A quantum dot of 17 unit cubes in three layers

Layer 1:
· · · ·
A · B ·
C · · ·
· · · ·

Layer 2:
· D · E
F G H I
J K L M
N · · ·

Layer 3:
· · · ·
· O P ·
· · Q ·
· · · ·

Layers are stacked along z, with x to the right and y up the page. Bound the lowest eigenvalue λ of the continuum −∇² in the union of A to Q, with ψ = 0 on its surface. How is the kinetic energy shared between the directions?

Bounds, including the ranges in percent, are rounded outwards (lower ones down, upper ones up). Gaps and those ranges come from the printed bounds.

Enlarging the dot lowers λ, so the enclosing 4×4×3 box gives λ ≥ π²(1/16 + 1/16 + 1/9) ≥ 2.330. The ball of the same volume 17, with a radius just under 1.5951, lies lower too (Faber–Krahn), so λ ≥ π²/1.5951² ≥ 3.879. Along a wall-to-wall chord of length ℓ, the kinetic energy is at least π²/ℓ² per unit probability. Summed over the axis-parallel chords through a point, 1/ℓ² is 1/16 + 1/9 + 1/4 = 61/144 in F, G, H and J; 1/16 + 1/4 + 1/4 = 9/16 in L; 1/9 + 1/4 + 1/4 = 11/18 in P; 1/16 + 1/9 + 1 = 169/144 in I, K and M; 1/4 + 1/4 + 1 = 3/2 in A, C, O and Q; 1/9 + 1 + 1 = 19/9 in B, D, E and N. So λ ≥ 61π²/144 ≥ 4.180.

A plane section, which costs at least its own lowest level (certified separately), can replace two of the chords. Each cube then pays for its section and for the chord normal to it.

normal | sections and their lower bounds | a cheapest cube | λ ≥
x | ACFJN, BHLPQ 4.69; DGKO 8.10; EIM 10.96 | F: 4.69 + π²/16 | 5.30
y | ABFGHIOP 4.13; CJKLMQ 7.99; D, E, N 19.73 | F: 4.13 + π²/9 | 5.22
z | DEFGHIJKLMN 2.82; OPQ 9.58; AC 12.33; B 19.73 | H: 2.82 + π²/9 | 3.91

The inscribed 4×2×1 box FGHIJKLM gives λ ≤ 21π²/16 ≤ 12.96. A better trial state mixes the normalized ground states of four boxes, each extended by zero: u₁ on FGHIJKLM (4×2×1, level 12.96), u₂ on ACFJ (1×2×2, level 14.81), u₃ on GHOP (2×1×2, level 14.81) and u₄ on HLPQ (1×2×2, level 14.81). Where they overlap, (∫uᵢuⱼ, ∫∇uᵢ·∇uⱼ) is (0.144, 0.800) for u₁u₂; (0.305, 1.70) for u₁u₃; (0.347, 1.94) for u₁u₄; (0.360, 2.67) for u₃u₄. These are rounded to the safe side, and ψ = 5u₁ + u₂ + 3u₃ + 3u₄ has ∫ψ² ≥ 71.48 and ∫|∇ψ|² ≤ 770.65, so λ ≤ 10.79.

Hersch's method gives each shared face its own number p, and adds p∫ψ² over that face to the energy on one side and −p∫ψ² on the other, which changes nothing in total. Each cube then separates into intervals with these Robin coefficients at their ends (∞ at walls), and λ is at least the lowest cube's level. The table gives each interval's two coefficients and its ground state, with rounded constants and coordinates measured within the cube, and adds up the exact levels, each rounded down.

cube | x ends: ground state | y | z | level ≥
A | (∞, ∞): sin(πx) | (0.2, ∞): sin(1.69(1−y)) | (∞, −2.2): sinh(2.14z) | 9.86 + 2.85 − 4.58 = 8.13
B | (∞, ∞): sin(πx) | (∞, ∞): sin(πy) | (∞, −3.4): sinh(3.39z) | 9.86 + 9.86 − 11.51 = 8.21
C | (∞, ∞): sin(πx) | (∞, −0.2): sin(1.43y) | (∞, −2): sinh(1.92z) | 9.86 + 2.05 − 3.67 = 8.24
D | (∞, ∞): sin(πx) | (−3.4, ∞): sinh(3.39(1−y)) | (∞, ∞): sin(πz) | 9.86 − 11.51 + 9.86 = 8.21
E | (∞, ∞): sin(πx) | (−3.4, ∞): sinh(3.39(1−y)) | (∞, ∞): sin(πz) | 9.86 − 11.51 + 9.86 = 8.21
F | (∞, −1.3): sinh(0.978x) | (0.6, ∞): sin(1.88(1−y)) | (2.2, ∞): sin(2.33(1−z)) | −0.96 + 3.53 + 5.41 = 7.98
G | (1.3, −0.4): sin(0.539x + 0.39) | (1, 3.4): sin(1.66(1−y) + 0.45) | (∞, 1.7): sin(2.22z) | 0.29 + 2.75 + 4.94 = 7.98
H | (0.4, 2): sin(1.30(1−x) + 0.57) | (0.7, ∞): sin(1.92(1−y)) | (3.4, 0.9): sin(1.63z + 0.45) | 1.67 + 3.68 + 2.65 = 8.00
I | (−2, ∞): sinh(1.92(1−x)) | (0.2, 3.4): sin(1.34(1−y) + 0.38) | (∞, ∞): sin(πz) | −3.67 + 1.80 + 9.86 = 7.99
J | (∞, 0): sin(πx/2) | (3.4, −0.6): sin(0.623y + 0.18) | (2, ∞): sin(2.29(1−z)) | 2.46 + 0.38 + 5.23 = 8.07
K | (0, −1.1): cosh(1.28x) | (∞, −1): y | (∞, ∞): sin(πz) | −1.65 + 9.86 = 8.21
L | (1.1, 2): cos(1.54x − 0.62) | (∞, −0.7): sin(0.921y) | (∞, 1.6): sin(2.20z) | 2.36 + 0.84 + 4.83 = 8.03
M | (−2, ∞): sinh(1.92(1−x)) | (∞, −0.2): sin(1.43y) | (∞, ∞): sin(πz) | −3.67 + 2.05 + 9.86 = 8.24
N | (∞, ∞): sin(πx) | (∞, −3.4): sinh(3.39y) | (∞, ∞): sin(πz) | 9.86 − 11.51 + 9.86 = 8.21
O | (∞, −0.8): sin(0.759x) | (∞, ∞): sin(πy) | (−1.7, ∞): sinh(1.55(1−z)) | 0.57 + 9.86 − 2.42 = 8.01
P | (0.8, ∞): sin(1.96(1−x)) | (0.9, ∞): sin(1.99(1−y)) | (−0.9, ∞): sin(0.542(1−z)) | 3.83 + 3.97 + 0.29 = 8.09
Q | (∞, ∞): sin(πx) | (∞, −0.9): sin(0.542y) | (−1.6, ∞): sinh(1.43(1−z)) | 9.86 + 0.29 − 2.04 = 8.11

Hence λ ≥ 7.98, set by F and G, which beats the planes' 5.30. Subdividing tightens this. Each row below uses the optimal p on its grid for the lower bound, and Rayleigh–Ritz with piecewise triquadratic functions for the upper one. Graded parts grow as 1:3:5 from both ends.

parts per side | numbers p | functions | lower | upper | gap/upper | time
1 | 22 | 45 | 8.05 | 9.44 | 15% | 10 ms
2 equal | 292 | 675 | 8.29 | 9.21 | 10% | 60 ms
4 equal | 2800 | 6951 | 8.64 | 9.10 | 5.1% | 0.7 s
4 graded | 2800 | 6951 | 8.77 | 9.07 | 3.3% | 0.9 s
6 graded | 9972 | 25355 | 8.89 | 9.05 | 1.8% | 7.4 s

Let T be the ground state's kinetic energy along one axis. Multiplying that term by t is the same as dividing lengths along the axis by √t, and the new level is at most 9.05 + (t − 1)T.

axis | t | lower | upper | hence
x | 0.64 | 7.90 | 8.15 | T ≤ 3.20
x | 1.44 | 9.53 | 9.85 | T ≥ 1.09
y | 0.64 | 7.59 | 7.86 | T ≤ 4.06
y | 1.44 | 9.99 | 10.32 | T ≥ 2.13
z | 0.64 | 7.19 | 7.42 | T ≤ 5.17
z | 1.44 | 10.22 | 10.57 | T ≥ 2.65

With 8.89 ≤ λ ≤ 9.05, T is 12% to 36% of λ along x (the best trial state has 23.0%), 23% to 46% of λ along y (the best trial state has 33.7%) and 29% to 59% of λ along z (the best trial state has 43.3%).